Spin conditions in density-matrix bounds: Mg₂⁻, (5e, 8o)

The bond length is set to 2.70 Å. H is the Coulomb Hamiltonian of 5 electrons in the 8 natural orbitals of a CASSCF/cc-pVDZ solution, averaged equally over ⁴Au and ²B₃u, with 10 inner orbitals (3 ag, 1 b₂g, 1 b₃g, 3 b₁u, 1 b₂u, 1 b₃u) kept full. This finite model is defined by its integrals in double precision, and its lower bounds say nothing about the continuum.

Orbitals (D2h labels; main atomic weights):
1 (ag): σ; Mg 3s 98%
2 (b₁u): σ*; Mg 3s 89%, Mg 3p 10%
3 (b₃u): π; Mg 3p 98%
4 (b₂u): π; Mg 3p 99%
5 (ag): σ; Mg 3p 97%
6 (b₂g), 7 (b₃g): π*; Mg 3p 100%
8 (b₁u): σ*; Mg 3p 89%, Mg 3s 10%

The determinant Φ with occupations |21110000⟩ and unpaired spins up lies at −399.1580 hartree. E is H's lowest quartet eigenvalue, in millihartree (mEh) from there, and −E will be called the correlation energy. How much does each way of imposing the spin tighten the lower bound, and can the bounds order the quartet and the doublet of this H?

Energy bounds are rounded outwards (lower ones down, upper ones up). The gaps and percentages that follow come from the printed numbers.

⟨H⟩ is linear in the one- and two-electron density matrices (the moments), so its minimum under conditions that every state obeys is a lower bound, here certified in interval arithmetic. The minimizing moments are called the optimum. With annihilators a, occupations n = a†a and their total N, ⟨B†B⟩ ≥ 0 for any linear combination B of monomials aa (D), a†a† (Q) or a†a (G). For aaa (T1) or a†aa (T2), the three-electron terms cancel in ⟨B†B + BB†⟩ ≥ 0. T2′ is ⟨B†B + CC†⟩ ≥ 0, where C is of type a†aa and B adds single annihilators to it.

Full CI (72 ⁴Au functions) gives a state Ψ with the leading weights |21110000⟩ 0.873, |11111000⟩ 0.024, |12100010⟩ 0.023, |12010100⟩ 0.020, |01112000⟩ 0.013, |10120010⟩ 0.0086 and occupations 1.866, 1.014, 0.973, 0.972, 0.066, 0.047, 0.051, 0.011. Ψ proves E ≤ −45.693 and is numerically exact, so a lower bound's gap to that is its own slack. The lowest doublet (²B₃u, led by |22100000⟩ 0.854, |20102000⟩ 0.035) is at most −73.449 and the lowest sextet (⁶Au, led by |11111000⟩ 0.972, |11001110⟩ 0.016) is at most 32.4.

With only ⟨X(N − 5)⟩ = 0, for X = 1 or a†a, every spin is admitted, so the doublet caps the bound at −73.449. ⟨X(S_z − 3/2)⟩ = 0 admits every S ≥ 3/2. ⟨S²⟩ = 15/4 on spin-averaged moments admits mixtures, such as 5/8 doublet and 3/8 sextet (5/8×3/4 + 3/8×35/4 = 15/4). Those trial states give 5/8×(−73.449) + 3/8×32.4 ≈ −33.8, which is above E, so this mixture does no harm. One can also fix ⟨S²⟩ together with any S_z of the quartet. In the top component, S_z = 3/2, which is Ψ's and has 4 ↑ and 1 ↓ electrons, ⟨S₋S₊⟩ = 15/4 − 3/2×5/2 = 0, so ⟨XS₊⟩ = 0 as well.

Lower bounds on E, with gaps over the correlation energy (– was not run):
imposed | moments | DQG | DQG+T1 | DQG+T1+T2′ | seconds | ⟨S²⟩ at DQG
no spin | 202 | −95.5 (109%) | −92.3 (102%) | −77.2 (69%) | 0.06/0.1/0.5 | 0.93
S², averaged | 202 | −66.9 (46%) | −62.39 (37%) | −52.63 (15%) | 0.05/0.1/0.5 | 3.75
S_z = 3/2 alone | 480 | −49.09 (7.4%) | −47.73 (4.5%) | – | 0.2/0.4 | 3.77
S², S_z = 1/2 | 480 | −65.61 (44%) | −61.75 (35%) | – | 0.2/0.4 | 3.75
S², S_z = 3/2, S₊ | 480 | −49.06 (7.4%) | −47.682 (4.4%) | −45.790 (0.21%) | 0.2/0.4/2.4 | 3.75

The top component closes 84% of the averaged DQG gap. In a true quartet, the projection theorem gives that component's n↑, n↓ = n/2 ± 2/5 ⟨s·S⟩ for an orbital with occupation n and spin s. At the DQG optima (uncertified):
orbital | n↑, n↓ in Ψ | top component | averaged n | averaged ⟨s·S⟩ | implied n↑, n↓
1 | 0.975, 0.891 | 0.974, 0.871 | 1.735 | 0.181 | 0.940, 0.795
2 | 0.950, 0.064 | 0.950, 0.075 | 1.171 | 0.961 | 0.970, 0.201
3 | 0.964, 0.009 | 0.946, 0.012 | 0.837 | 1.109 | 0.862, −0.025
4 | 0.962, 0.010 | 0.941, 0.013 | 0.807 | 1.075 | 0.834, −0.027
5 | 0.050, 0.016 | 0.077, 0.017 | 0.308 | 0.379 | 0.306, 0.002
6 | 0.044, 0.003 | 0.048, 0.004 | 0.060 | 0.027 | 0.041, 0.019
7 | 0.048, 0.003 | 0.051, 0.004 | 0.060 | 0.021 | 0.038, 0.022
8 | 0.007, 0.004 | 0.013, 0.004 | 0.023 | −0.003 | 0.010, 0.013
No quartet has n₃↓ = −0.025 or n₄↓ = −0.027.

With S_z = 3/2 alone, the DQG optimum breaks ⟨XS₊⟩ = 0 for X = a†₃↓a₃↑.
term of XS₊ | Ψ | that optimum
a†₁↑a†₃↓a₃↑a₁↓ | 0.002 | 0.002
a†₂↑a†₃↓a₃↑a₂↓ | −0.005 | −0.003
n₃↓ − n₃↑n₃↓ | 0.001 | 0.004
a†₃↓a†₄↑a₄↓a₃↑ | 0.001 | 0.002
a†₃↓a†₅↑a₅↓a₃↑ | 0.000 | 0.002
a†₃↓a†₆↑a₆↓a₃↑ | 0.000 | 0.000
a†₃↓a†₇↑a₇↓a₃↑ | 0.000 | 0.000
a†₃↓a†₈↑a₈↓a₃↑ | 0.000 | 0.001
sum | −0.001 (0 before rounding) | 0.008

Even in the top component, the DQG optimum violates T1, for example on orbitals 2 [σ*], 3, 4 [π], 5 [σ] and 7 [π*]. Take B₁ = a₅↑a₄↑a₃↓ and B₂ = a₇↑a₃↓a₂↑ (braces are anticommutators).
rounded mean of | Ψ | DQG
{B₁†, B₁} = n₃↓n₄↑n₅↑ + (1−n₃↓)(1−n₄↑)(1−n₅↑) = 1 − n₃↓ − n₄↑ − n₅↑ + n₃↓n₄↑ + n₃↓n₅↑ + n₄↑n₅↑ | 0.0312 | 0.0337
{B₂†, B₂} = n₂↑n₃↓n₇↑ + (1−n₂↑)(1−n₃↓)(1−n₇↑) | 0.0262 | 0.0178
{B₁†, B₂} = −[n₃↓ + (1−n₃↓)]a†₄↑a†₅↑a₇↑a₂↑ = −a†₄↑a†₅↑a₇↑a₂↑ | −0.0239 | −0.0286
In the last column the cross term's size exceeds the Cauchy–Schwarz limit √(0.0337×0.0178) = 0.0245. For B = B₁ + B₂, ⟨B†B + BB†⟩ = 0.0337 + 0.0178 − 2×0.0286 = −0.0057, against 0.0096 in Ψ. Alone, this 2×2 block gives E ≥ −49.03, closing 0.9% of the gap.

There too, the DQG optimum violates T2, for example on orbitals 4 [π] and 7 [π*]. For B = a†₄↓a₇↑a₄↑, {B†, B} = n₄↑(1−n₄↓)n₇↑ + (1−n₄↑)n₄↓(1−n₇↑) = n₄↓ − n₄↑n₄↓ + n₄↑n₇↑ − n₄↓n₇↑ has the mean 0.004 in Ψ, but −0.006 in that optimum. Alone, this inequality gives E ≥ −48.98, closing 2.4% of the gap.

With averaged moments, the DQG optimum violates T1, for example on orbitals 1 [σ], 4 [π] and 5 [σ]. Take B₁ = a₅↓a₄↑a₁↑ and B₂ = a₅↑a₄↓a₁↑.
rounded mean of | averaged Ψ | DQG
{B₁†, B₁} = n₁↑n₄↑n₅↓ + (1−n₁↑)(1−n₄↑)(1−n₅↓) = 1 − n₁↑ − n₄↑ − n₅↓ + n₁↑n₄↑ + n₁↑n₅↓ + n₄↑n₅↓ | 0.033 | 0.026
{B₂†, B₂} = n₁↑n₄↓n₅↑ + (1−n₁↑)(1−n₄↓)(1−n₅↑) | 0.026 | 0.014
{B₁†, B₂} = [n₁↑ + (1−n₁↑)]a†₄↑a†₅↓a₅↑a₄↓ = a†₄↑a†₅↓a₅↑a₄↓ | 0.005 | 0.047
In the last column the cross term's size exceeds the Cauchy–Schwarz limit √(0.026×0.014) = 0.019. For B = B₁ − B₂, ⟨B†B + BB†⟩ = 0.026 + 0.014 − 2×0.047 = −0.054, against 0.049 in the averaged Ψ.

The doublet is bounded with averaged moments and ⟨S²⟩ = 3/4. With the top component's bounds and the two trial energies, that encloses its height above the quartet.
conditions | doublet ≥ | at least | at most
DQG | −95.1 | −95.1 − (−45.693) = −49.407 | −73.449 − (−49.06) = −24.389
DQG+T1 | −91.68 | −91.68 − (−45.693) = −45.987 | −73.449 − (−47.682) = −25.767
DQG+T1+T2′ | −76.19 | −76.19 − (−45.693) = −30.497 | −73.449 − (−45.790) = −27.659
DQG proves that the doublet is the lower of the two in these orbitals, and the last rung pins the splitting to a width of 2.838, or 10% of the trial energies' difference.